Weighted cluster bounds for the ionic Hubbard model on a two-dimensional net with 8-rings and four sites per cell at n = 1

Spin-½ electrons move on an infinite two-dimensional lattice with sites A, B, C and D in each cell. Each cell's bonds, with the far end's cell offset in brackets, are of two types:
  α: A–B, C–D
  β: B–D, C–A(1,0), C–A(0,1), D–B(1,1)
Each site has three bonds.

  H = −Σ_bonds t T_ij + Σ_sites [(U/2) q_i² + ε q_i],

with T_ij = Σ_σ (c†_iσ c_jσ + h.c.) and q_i = n_i − 1. Here t = 1 and U = 3; ε = 2 on A and D; ε = −2 on B and C. There is n = 1 electron per site, and e is the ground-state energy per site. How well do clusters of 2 to 8 sites, and stars, bound e from below?

Bounds are rounded outwards (lower ones down, upper ones up), and levels are rounded down unless marked “about”. Unless stated otherwise, gaps and percentages come from the printed numbers.

Single bonds. Sharing each site's terms equally among its bonds writes H as a sum of two-site operators h.
  α, 2 per cell (1 = A, 2 = B): h = −T_12 + 0.5(q_1² + q_2²) + (2/3) q_1 − (2/3) q_2. Its covalent and two ionic singlets form [[0, −√2, −√2], [−√2, 7/3, 0], [−√2, 0, −1/3]]. With N = 0 to 4 electrons the lowest levels are 1, 0.5 − (1/3)√13 ≥ −0.7019, −1.8234, 0.5 − (1/3)√13 ≥ −0.7019 and 1.
  β, 4 per cell (1 = B, 2 = D): h = −T_12 + 0.5(q_1² + q_2²) − (2/3) q_1 + (2/3) q_2. Its covalent and two ionic singlets form [[0, −√2, −√2], [−√2, −1/3, 0], [−√2, 0, 7/3]]. The levels are 1, 0.5 − (1/3)√13 ≥ −0.7019, −1.8234, 0.5 − (1/3)√13 ≥ −0.7019 and 1.
The minima add, so e ≥ [2 × (−1.8234) + 4 × (−1.8234)]/4 = −2.7351.

Stars. Give each site its own terms and half of each of its bonds. Its neighbours then enter through a single orbital 2, with hopping ½√(Σt²).
  A and D: Σt² = 3 × 1², so h = −√0.75 T_12 + 1.5 q_1² + 2 q_1, with lowest levels −0.5, −0.25 − 0.25√13 ≥ −1.1514, −1.6255, 1.75 − 0.25√61 ≥ −0.2026 and 3.5 for N = 0 to 4.
  B and C: Σt² = 3 × 1², so h = −√0.75 T_12 + 1.5 q_1² − 2 q_1, with lowest levels 3.5, 1.75 − 0.25√61 ≥ −0.2026, −1.6255, −0.25 − 0.25√13 ≥ −1.1514 and −0.5 for N = 0 to 4.
So e ≥ [2 × (−1.6255) + 2 × (−1.6255)]/4 = −1.6255.

Upper bounds come from trial states. Uncorrelated sites, filled at random so as to minimize just the on-site terms, have energy −0.5. A Hartree–Fock state with no appreciable local spins and about equal densities on equivalent sites gives e ≤ −1.4775. Separate strips holding 8/9 of the bonds, in matrix-product states of bond dimension 50, give e ≤ −1.4002. A gap is the distance from a lower bound to −1.4775, relative to the energy −0.5 + 1.4775 = 0.9775 gained over the uncorrelated sites.

Anderson's clusters. Averaging a ground state over the lattice's symmetries keeps its energy and gives equivalent terms equal means. The equivalent sites are A ~ D and B ~ C. So if a cluster operator h has the same total coefficient, for each type of term, as one cell of H − μ Σ q_i, then 4e = ⟨h⟩, which is at least the lowest level λ of h over all sectors of particle number and Sᶻ. Each bound has its own best μ, and a cluster's means refer to a mixture of the lowest states of h with the right density. The table gives the lower bound on e when each total is shared equally, and when the shares are optimized. Sites are named by position, so B10 is site B of cell (1,0).
row | sites | shape | bonds | largest sector | equal weights | optimized | gap | seconds
(a) | A00 B00 D00 | path | 1α 1β | 9 | −2.0720 | −2.0545 | 59% | 0.1
(b) | A00 B00 C00 D00 | path | 2α 1β | 36 | −2.2249 | −2.0487 | 58% | 0.1
(c) | B00 C00 D00 B11 | star | 1α 2β | 36 | −1.6344 | −1.6344 | 16% | <0.1
(d) | A00 B00 C00 D00 A01 | path | 2α 2β | 100 | −2.0305 | −1.9928 | 53% | 0.2
(e) | A00 B00 C00 D00 B11 | tree | 2α 2β | 100 | −1.8401 | −1.6339 | 16% | 0.3
(f) | A00 B00 C00 D00 A01 B01 | path | 3α 2β | 400 | −2.1358 | −1.9922 | 53% | 0.8
(g) | B00 C00 D00 A01 A10 B11 | tree | 1α 4β | 400 | −1.8057 | −1.6161 | 14% | 0.4
(h) | C00 D00 A01 B01 C01 D01 A11 | path | 3α 3β | 1225 | −2.0145 | −1.9828 | 52% | 2
(i) | A00 B00 C00 D00 A01 A10 B11 | tree | 2α 4β | 1225 | −1.8176 | −1.6156 | 14% | 2
(j) | C00 D00 A01 B01 C01 D01 A11 B11 | 8-ring | 4α 4β | 4900 | −1.9767 | −1.9767 | 51% | 4
(k) | B01 C01 D01 A02 C10 A11 B11 B12 | tree | 2α 5β | 4900 | −1.7167 | −1.5990 | 12% | 11
With equal weights (b), (d), (e), (f), (g), (h), (i), (j) and (k) each lose to some smaller cluster. Optimized, (e) with 5 sites beats every equal-weight row. At equal size, optimized (k) beats (j) despite having fewer bonds.

Number the sites as listed, from 1. Row (a) has bonds α 12, β 23. Its optimized weights, at μ = 1.06, round to
  h = −2 T_12 − 4 T_23 − 0.1 q_1² + 3.1 q_3² + 3 q_2² − 0.06 q_1 + 1.94 q_3 − 6.12 q_2.
With 0, 1, 2, … electrons the lowest levels are about 10.24, −0.85, −8.218, −8.218, −8.218, −5.00, 1.76. The proved minimum gives e ≥ −8.2178/4 ≥ −2.0545.

Row (d) has bonds α 12 34, β 24 35. Its optimized weights, at μ = 0.42, round to
  h = −0.82 T_12 − 1.18 T_34 − 3.13 T_24 − 0.87 T_35 − 0.01 q_1² + 2.67 q_4² + 0.34 q_5² + 1.99 q_2² + 1.01 q_3² − 0.07 q_1 + 3.22 q_4 + 0.01 q_5 − 3.11 q_2 − 1.73 q_3.
The levels are about 7.68, 1.04, −3.43, −6.27, −7.970, −7.971, −7.977, −7.62, −6.84, −2.93, 4.32. The proved minimum gives e ≥ −7.9766/4 ≥ −1.9942. A separate certificate, not shown, has less rounded coefficients, and its own minimum over all particle numbers gives −1.9928.

Row (e) has bonds α 12 34, β 24 45. Its optimized weights, at μ = −0.73, round to
  h = −0.01 T_12 − 1.99 T_34 − 2 T_24 − 2 T_45 − 0.01 q_1² + 3.01 q_4² + 1.02 q_2² + 0.98 q_3² + q_5² + 0.01 q_1 + 5.45 q_4 − 0.86 q_2 − 0.83 q_3 − 0.85 q_5.
The levels are about 3.08, −0.69, −3.94, −5.43, −6.539, −6.541, −6.533, −6.522, −6.503, −0.79, 8.92. The proved minimum gives e ≥ −6.5406/4 ≥ −1.6352. A separate certificate with less rounded coefficients gives −1.6339.

Row (i) has bonds α 12 34, β 24 35 36 47. In its certificate, at μ = −0.02, h is the sum over rows of the coefficient times the average of the operators.
operators | equal share | mean at equal shares (uncertified) | optimized coefficient, rounded
T_ij on α bonds, total −2:
  T_12 | 1/2 | 1.46 | −0.01
  T_34 | 1/2 | 0.71 | −1.99
T_ij on β bonds, total −4:
  T_24 | 1/4 | 0.83 | −1.02
  T_35, T_36 | 1/2 | 1.14 | −1.97
  T_47 | 1/4 | 1.34 | −1.01
q_i² on A and D, total 3:
  q_1² | 1/4 | 0.64 | −0.01
  q_4² | 1/4 | 0.56 | 2.65
  q_5², q_6² | 1/2 | 0.56 | 0.36
q_i² on B and C, total 3:
  q_2² | 1/3 | 0.56 | 0.2
  q_3² | 1/3 | 0.54 | 2.61
  q_7² | 1/3 | 0.67 | 0.19
q_i on A and D, total 4.04:
  q_1 | 1/4 | −0.61 | 0
  q_4 | 1/4 | −0.45 | 3.75
  q_5, q_6 | 1/2 | −0.51 | 0.29
q_i on B and C, total −3.96:
  q_2 | 1/3 | 0.49 | −0.16
  q_3 | 1/3 | 0.43 | −3.66
  q_7 | 1/3 | 0.65 | −0.14
The levels are about 5.92, −1.13, −4.64, −5.53, −6.28, −6.460, −6.464, −6.463, −6.464, −6.453, −6.28, −5.55, −4.68, −1.11, 6.08. The proved minimum gives e ≥ −6.4644/4 = −1.6161. A separate certificate with less rounded coefficients gives −1.6156. Equal weights let ⟨T_12⟩ exceed ⟨T_34⟩ by 0.75, and the optimum brings both to about 0.96. Site 1 ends up nearly unused.

Reweighting (i) gains 0.2020, or 59% of its gap at equal weights. By the unrounded bounds of separate runs, reweighting only T_ij gives 32% of that gain, only q_i gives 18% and only q_i² gives 9%. Reweighting all but T_ij gives 22%, all but q_i gives 57% and all but q_i² gives 82%.

The gap 0.1381 of (i) splits among the terms of H by the difference of their uncertified means:
term | coefficient per site | mean in the bound | in the best trial state | part of the gap
T_ij on α bonds | −0.5 | 0.956 | 0.846 | 0.055
T_ij on β bonds | −1 | 0.972 | 0.855 | 0.117
q_i² on A and D | 0.75 | 0.574 | 0.691 | 0.088
q_i² on B and C | 0.75 | 0.574 | 0.691 | 0.088
q_i on A and D | 1 | −0.513 | −0.618 | −0.105
q_i on B and C | −1 | 0.513 | 0.618 | −0.105

Result: −1.5990 ≤ e ≤ −1.4775, a gap of 12%. The lower bound comes from row (k), by a separate certificate that is not shown.